Two qubits with ZZ coupling, and one mode with transverse coupling

With Pauli matrices X, Y, Z and an untruncated oscillator a, in units of a's quantum,
H = 0.25Z₁ + 0.5Z₂ − 0.25Z₁Z₂ + a†a + (X₁ + X₂)(a + a†).
Bound the ground energy E from below, by sums of squares and by constraints on the ground state's moments.

Bounds are rounded outwards (lower ones down, upper ones up). Gaps and percentages come from the printed numbers, unless stated otherwise.

H is real and commutes with Z₁Z₂(−1)^(a†a). A Ritz state with up to 20 quanta gives E ≤ −4.048477, which is S ≈ 3.05 below the uncoupled level at −1.000. Dropping the square A†A with A = X₁ + X₂ + a leaves −2 + 0.25Z₁ + 0.5Z₂ − 2X₁X₂ − 0.25Z₁Z₂, so E ≥ −4.3861, a gap of 0.11 S.

Any other squares A†A may be dropped too, if what remains acts on the qubits alone. Letting A combine a, a† and qubit operators of the same symmetry gives −4.1189, closing 79% of that gap. Further terms in A, the best pair first, with the runners-up in brackets:
Z₁Z₂a and Z₁Z₂a†: −4.0726, 93% closed (in their place, the pair with Y₁Y₂a would reach about −4.0731 and that with X₁X₂a −4.1039).
X₁X₂a and X₁X₂a†: −4.0654, 95% closed (in their place, the pair with Y₁Y₂a would reach about −4.0654 and that with Z₁a −4.0695).

Pruned and rounded, such a certificate is H = R + Σ Qᵢⱼvᵢ†vⱼ, with Q positive semidefinite and given by its lower triangle:
v = (X₁, iY₁, X₂, iY₂, X₁Z₂, iY₁Z₂, a, a†),
Q = [1.965; −0.178, 0.021; 0.144, 0.057, 1.777; −0.437, 0.046, 0.139, 0.116; 0.406, −0.052, −0.364, −0.129, 0.174; 0.193, −0.02, −0.062, −0.05, 0.057, 0.024; 0.767, −0.027, 1.132, −0.066, −0.081, 0.029, 0.958; 0.233, −0.027, −0.132, −0.066, 0.081, 0.029, 0, 0.042].
Expanding reproduces H's terms with oscillators, here up to adjoints:
X₁a: 0.767 + 0.233 = 1
X₂a: 1.132 − 0.132 = 1
a†a: 0.958 + 0.042 = 1
iY₁a: 0.027 − 0.027 = 0
iY₂a: 0.066 − 0.066 = 0
X₁Z₂a: −0.081 + 0.081 = 0
iY₁Z₂a: −0.029 + 0.029 = 0
What remains is R = −4.119 + 0.008Z₁ + 0.006Z₂ − 0.03X₁X₂ + 0.032(Y₁Y₂ + Z₁Z₂), whose lowest eigenvalue gives E ≥ −4.154. This short version closes 69% of the first gap.

Allowing every A that is linear in the oscillator is the same as minimizing ⟨H⟩ over moments of degree 2 with all ⟨A†A⟩ ≥ 0, and gives −4.0649. An eigenstate also has ⟨[H, O]⟩ = 0, which that optimum violates. Of the most violated cases, these four gain most, with shares from unrounded bounds:
[H, X₁Z₂a] = −Z₂ − iX₁Y₂ − 0.5iY₁a − X₁Z₂a + 0.5iY₁Z₂a − 2i(X₁Y₂a² + X₁Y₂a†a) has the mean −0.19. Imposed alone, it closes 36% of what is left.
[H, Z₁X₂a] = −Z₁ − iY₁X₂ − 0.5iY₂a − Z₁X₂a + iZ₁Y₂a − 2i(Y₁X₂a² + Y₁X₂a†a) has the mean −0.19. Imposed alone, it closes 35% of what is left.
[H, X₁a] = −1 − X₁X₂ − X₁a + 0.5iY₁a − 0.5iY₁Z₂a has the mean 0.053. Imposed alone, it closes 18% of what is left.
[H, X₂a] = −1 − X₁X₂ − X₂a + iY₂a − 0.5iZ₁Y₂a has the mean 0.042. Imposed alone, it closes 11% of what is left.
A ground state has ⟨O†[H, O]⟩ ≥ 0 as well, since O cannot lower its energy. One case limits the fourth moment:
O = a²: ⟨2(X₁a†²a + X₂a†²a) + 2a†²a²⟩ ≤ 0.

In the table O runs over the products whose commutator fits the degree, and ⟨Oᵢ†[H, Oⱼ]⟩ is a positive matrix.
constraints | moments | lower bound | gap/S | time
degree 2: squares | 27 | −4.0649 | 0.0054 | 20 ms
and [H, O] | 27 | −4.0496 | 3.7e-4 | 20 ms
and O†[H, O] | 27 | −4.04885 | 1.2e-4 | 40 ms
degree 4: squares alone | 65 | −4.0649 | 0.0054 | 50 ms
and O†[H, O] for O = a² | 65 | −4.0515 | 9.9e-4 | 30 ms
and [H, O] | 65 | −4.04897 | 1.6e-4 | 40 ms
and O†[H, O] | 65 | −4.048564* | 2.9e-5 | 0.1 s
*Proved, but the solver was too inaccurate to tell whether these constraints give more.
Squares of degree 4 alone gain nothing, as their quartic terms cannot cancel. The solver's residuals are bounded with the ground state's ‖aᵏψ‖ ≤ 2ᵏ, which follows from taking those powers for O. Maximizing ⟨H⟩ under the last row's constraints gives E ≤ −4.04829 with no trial state.

With ⟨H⟩ held below the Ritz bound, the sixth row encloses these moments of the equal mixture of ground states:
moment | first row's optimum (uncertified) | proved
⟨Z₁⟩ | −0.087 | [−0.081, −0.076]
⟨Z₂⟩ | −0.138 | [−0.141, −0.138]
⟨Z₁Z₂⟩ | 0.103 | [0.044, 0.050]
⟨X₁a⟩ | −1.970 | [−1.979, −1.970]
⟨X₂a⟩ | −1.958 | [−1.967, −1.958]
⟨a²⟩ | 3.928 | [3.92, 3.95]
⟨a†a⟩ | 3.909 | [3.91, 3.94]